Order of two Bloch levels at Γ in a tetragonal lattice with space group P422

A particle in the infinite continuum has H = −∇² + V, with

V = 0.6 C₁ + C₂ − 0.4 C₃ − 0.8 C₄
C₁ = cos x + cos y
C₂ = cos z
C₃ = cos x cos z + cos y cos z
C₄ = sin 2x sin y sin z − sin x sin 2y sin z

The coordinates are the phases bᵢ·r of the cell's reciprocal basis, so ∇² = ∂x² + ∂y² + 1.5∂z², with energies in units of ħ²b₁²/2m. Reciprocal vectors G = (h, j, l) have integer entries, and |G|² = h² + j² + 1.5l².

At Bloch vector k = (0, 0, 0), sector A is odd under (x, y, z) → (−y, −x, −z) and (−y, x, z). Sector B is odd under (−x, −y, z) and (−x, y, −z). Bound their lowest levels, E_A and E_B, and Δ = E_B − E_A.

Bounds are rounded outwards (lower ones down, upper ones up), and each term in a sum's upper bound is rounded up. Percentages and bounds on Δ come from the printed numbers.

Term by term V ≥ −(0.6×2 + 1×1 + 0.4×2 + 0.8×2) = −4.6, and subdividing the cell proves V ≥ v = −3.01.

Sector A has symmetrized waves of kinetic energy 1, 2.5, 3.5, …, of which seven are needed.

function | kinetic energy t | mean square
f₁ = cos x − cos y | 1 | 1
f₂ = cos x cos z − cos y cos z | 2.5 | 1/2
f₃ = sin x sin y sin z | 3.5 | 1/8
f₄ = cos 2x − cos 2y | 4 | 1
f₅ = cos 2x cos z − cos 2y cos z | 5.5 | 1/2
f₆ = sin 2x sin 2y sin z | 9.5 | 1/8
f₇ = sin 3x sin y sin z + sin x sin 3y sin z | 11.5 | 1/4

C₁f₁ = (1/2) f₄
C₂f₁ = f₂
C₃f₁ = (1/2) f₅
C₄f₁ = f₃ − f₆ + (1/2) f₇
Vf₁ = f₂ − 0.8 f₃ + 0.3 f₄ − 0.2 f₅ + 0.8 f₆ − 0.4 f₇

So f₁ has energy θ = 1, and squared couplings (after normalization) w₂ = 1²/2 = 0.5, w₃ = 0.8²/8 = 0.08, w₄ = 0.3² = 0.09, w₅ = 0.2²/2 = 0.02, w₆ = 0.8²/8 = 0.08 and w₇ = 0.4²/4 = 0.04. W = V − v is nonnegative with mean 3.01 in f₁, so Cauchy–Schwarz gives W ≥ |Wf₁⟩⟨Wf₁|/⟨f₁, Wf₁⟩ (Aronszajn). This rank-one term lifts the lowest level of −∇² + v from −2.01 to at least E, for any E between that and the next level, −0.51, at which Σ w/(t + v − E) ≤ 3.01²/(E + 2.01) − 3.01. At E = −0.66 the left side is 0.5/0.15 + 0.08/1.15 + 0.09/1.65 + 0.02/3.15 + 0.08/7.15 + 0.04/9.15 ≤ 3.334 + 0.070 + 0.055 + 0.007 + 0.012 + 0.005 = 3.483 and the right is at least 3.701, so E_A ≥ −0.66. V averages 0 in f₂, so f₁ + u f₂ has energy (1 + u + 1.25 u²)/(1 + 0.5 u²), and u = −0.56 gives E_A ≤ 0.72.

Sector B starts at t = 1, 2, 2.5, …, of which ten are needed.

function | t | mean square
g₁ = sin x | 1 | 1/2
g₂ = sin x cos y | 2 | 1/4
g₃ = sin x cos z | 2.5 | 1/4
g₄ = cos x sin y sin z | 3.5 | 1/8
g₅ = sin x cos y cos z | 3.5 | 1/8
g₆ = sin 2x | 4 | 1/2
g₇ = sin 2x cos z | 5.5 | 1/4
g₈ = sin 2y sin z | 5.5 | 1/4
g₉ = cos 2x sin 2y sin z | 9.5 | 1/8
g₁₀ = cos 3x sin y sin z | 11.5 | 1/8

C₁g₁ = g₂ + (1/2) g₆
C₂g₁ = g₃
C₃g₁ = g₅ + (1/2) g₇
C₄g₁ = (1/2) g₄ − (1/2) g₈ + (1/2) g₉ − (1/2) g₁₀
Vg₁ = 0.6 g₂ + g₃ − 0.4 g₄ − 0.4 g₅ + 0.3 g₆ − 0.2 g₇ + 0.4 g₈ − 0.4 g₉ + 0.4 g₁₀

Here θ = 1, and w₂ = 0.6²/2 = 0.18, w₃ = 1²/2 = 0.5, w₄ = 0.4²/4 = 0.04, w₅ = 0.4²/4 = 0.04, w₆ = 0.3² = 0.09, w₇ = 0.2²/2 = 0.02, w₈ = 0.4²/2 = 0.08, w₉ = 0.4²/4 = 0.04 and w₁₀ = 0.4²/4 = 0.04. Now W has mean 3.01, and E = −1.05 lies between −2.01 and −1.01. The sum is 0.18/0.04 + 0.5/0.54 + 0.08/1.54 + 0.09/2.04 + 0.1/3.54 + 0.04/7.54 + 0.04/9.54 ≤ 4.500 + 0.926 + 0.052 + 0.045 + 0.029 + 0.006 + 0.005 = 5.563, against 3.01²/0.96 − 3.01 ≥ 6.427, so E_B ≥ −1.05. V averages 0 in g₃, so g₁ + u g₃ has energy (1 + u + 1.25 u²)/(1 + 0.5 u²), and u = −0.56 gives E_B ≤ 0.72.

So far −1.77 ≤ Δ ≤ 1.38, which leaves the order open. Now let P project on a sector's n functions of least kinetic energy, listed above or not. Ritz's upper bound ignores the rest. Schur's lower bound keeps the couplings to them, but lowers V to −3.01 among them. Aronszajn's lowers W = V + 3.01 ≥ 0 to WP(PWP)⁻¹PW, and also bounds the second level, which Temple's inequality needs.

sector | n | Ritz (upper) | Schur | Aronszajn | Temple | (upper − best lower)/splitting | time
A | 1 | 1.00 | −0.81 | −0.66 | no bound | 635% | 4 ms
A | 3 | 0.70 | 0.43 | 0.45 | 0.06 | 96% | 4 ms
A | 8 | 0.639 | 0.608 | 0.609 | 0.554 | 11% | 4 ms
A | 19 | 0.6212 | 0.6198 | 0.6198 | 0.6136 | 0.54% | 5 ms
A | 43 | 0.620105 | 0.620081 | 0.620081 | 0.619880 | 0.0092% | 9 ms
A | 95 | 0.62008463 | 0.62008452 | 0.62008452 | 0.62008295 | 4.2×10⁻⁵% | 24 ms
B | 1 | 1.00 | −1.16 | −1.05 | no bound | 784% | 4 ms
B | 4 | 0.57 | −0.21 | −0.03 | no bound | 229% | 4 ms
B | 9 | 0.416 | 0.303 | 0.317 | 0.150 | 38% | 5 ms
B | 20 | 0.369 | 0.354 | 0.355 | 0.299 | 5.4% | 6 ms
B | 47 | 0.35891 | 0.35837 | 0.35838 | 0.35380 | 0.20% | 13 ms
B | 104 | 0.3584697 | 0.3584655 | 0.3584656 | 0.3583974 | 0.0016% | 34 ms

Hence −0.26161903 ≤ Δ ≤ −0.26161482, and B is lower. Among all the levels at this k (uncertified), E_A is band 5 and E_B is shared by bands 2 and 3.

First-order perturbation theory gives Δ = 0, missing the splitting. Second order gives 1 − 0.5/1.5 − 0.08/2.5 − 0.09/3 − 0.02/4.5 − 0.08/8.5 − 0.04/10.5 ≈ 0.587 for A, which is provably too low, by about 13% of |Δ|. For B it gives 1 − 0.18/1 − 0.5/1.5 − 0.08/2.5 − 0.09/3 − 0.1/4.5 − 0.04/8.5 − 0.04/10.5 ≈ 0.394, which is provably too high, by about 14% of |Δ|.

Against E_A ≈ 0.6201, at n = 8 the Ritz value, 0.6390, is 0.0189 too high and the Schur bound, 0.6088, is 0.0113 too low. The omitted part of the state has mean kinetic energy 9.0 and mean potential −0.1 (uncertified), where the bound assumes −3.01. Giving every omitted function the least of their kinetic energies, 7, makes the Schur bound 0.5907, which multiplies its error by 2.6. Using the floor −4.6 instead makes the Schur bound 0.5927, which multiplies its error by 2.4.